Two bosons and an impurity in a one-dimensional trap

Two identical bosons A of mass 1 and an atom B of mass 1 move on a continuous line, each in a harmonic trap with ħ = ω = 1. Pairs repel by gδ(x − x′), with g(AA) = 1 and g(AB) = 1. E is the third level of even parity of the internal motion, without the centre of mass's ½.

Bounds are rounded outwards (lower ones down, upper ones up). Gaps come from the printed numbers.

In mass-scaled coordinates this is a plane oscillator, where a pair of reduced mass μ makes a δ line of strength γ = g√μ: 1√(1/2) = 0.70711 for AA and 1√(1/2) = 0.70711 for AB. Each ordering fills a wedge of angle φ, with cos²φ = (1/2) × (1/2)/1² = 1/4 (60.00°) for AAB and cos²φ = (1/2) × (1/2)/1² = 1/4 (60.00°) for ABA. Free levels are 1, 3, 3, 5, 5, 5, 7, 7, …, and hard cores on all three pairs give 3 + 180°/60.00° in AAB, so 3 ≤ E ≤ 6.

In the free states with (2, 0) and (0, 2) quanta along and across AA, √π V = 0.70711 × [[1, 0], [0, 1/2]] + 2 × 0.70711 × [[11/32, 9/32], [9/32, 19/32]] ≈ [[1.193, 0.398], [0.398, 1.193]], with eigenvalues 0.795 and 1.591, so first order estimates 3 + 1.591/√π = 3.898.

Weinstein weakens each line by letting it act on only n Hermite modes. With G their free resolvent, each negative eigenvalue of 1/γ + G(ε) is a level lifted above ε. Take ε = 3.38 and the mode exp(−x²/2), which leaves 2.88 for the motion across. On one line G = Γ(−1.19)/2Γ(−0.69) = −0.6088. Between lines √π G = Σⱼ C(2j, j) 4⁻ʲ cos²ʲφ/(2j + 1 − ε):
AA and AB: −1/2.38 − (1/8)/0.38 + (3/128)/1.62 + (5/1024)/3.62 + 0.00107/5.62 + …, so the whole series gives G = −0.4136
AB and the other AB: −1/2.38 − (1/8)/0.38 + (3/128)/1.62 + (5/1024)/3.62 + 0.00107/5.62 + …, so G = −0.4136.
On AA and the normalized sum of the AB modes (whose coupling to AA gains √2), 1/γ + G = [[1.4142 − 0.6088, −0.5849], [−0.5849, 1.4142 − 0.6088 − 0.4136]], with eigenvalues −0.022 and 1.22. Of three free levels under 3.38, two can stay, so E ≥ 3.38. At 3.43, [[0.902, −0.547], [−0.547, 0.515]] lifts zero of three, too few.

Rayleigh–Ritz with polynomials in each wedge's polar coordinates gives upper bounds. Gaps are relative to the shift from 3, about 0.742.
n | trial functions | lower | upper | gap | time
1 | 6 | 3.38 | 5.15 | 239% | 40 ms
2 | 15 | 3.693 | 3.778 | 11% | 60 ms
4 | 45 | 3.7363 | 3.7417 | 0.73% | 60 ms
8 | 91 | 3.7404 | 3.7417 | 0.18% | 80 ms
16 | 191 | 3.74130 | 3.74167 | 0.050% | 0.15 s
32 | 305 | 3.74154 | 3.74167 | 0.018% | 0.40 s
So 3.74154 ≤ E ≤ 3.74167. Eight modes give 3.494 without AA (whose trial ⟨V⟩ is 0.199) and 3.306 without AB (whose trial ⟨V⟩ is 0.399).

The same methods enclose the other low levels of this symmetry.
level | free | bounds (lower at n = 8) | all cores hard
lowest | 1 | [1.88837, 1.88901] | 1 + 180°/60.00° ≈ 4.000 in AAB
second | 3 | [3.338011, 3.338012] | 1 + 180°/60.00° ≈ 4.000 in ABA
fourth | 5 | [5.252932, 5.252934] | 3 + 180°/60.00° ≈ 6.000 in ABA
fifth | 5 | [5.383022, 5.383023] | 1 + 360°/60.00° ≈ 7.000 in AAB
sixth | 5 | [5.6503, 5.6522] | 5 + 180°/60.00° ≈ 8.000 in AAB

Scaling all couplings:
g(AA), g(AB) | lower at n = 16 | upper
0.1, 0.1 | 3.0881384 | 3.0881393
0.5, 0.5 | 3.408501 | 3.408577
2, 2 | 4.2301 | 4.2312
10, 10 | 5.41404 | 5.41450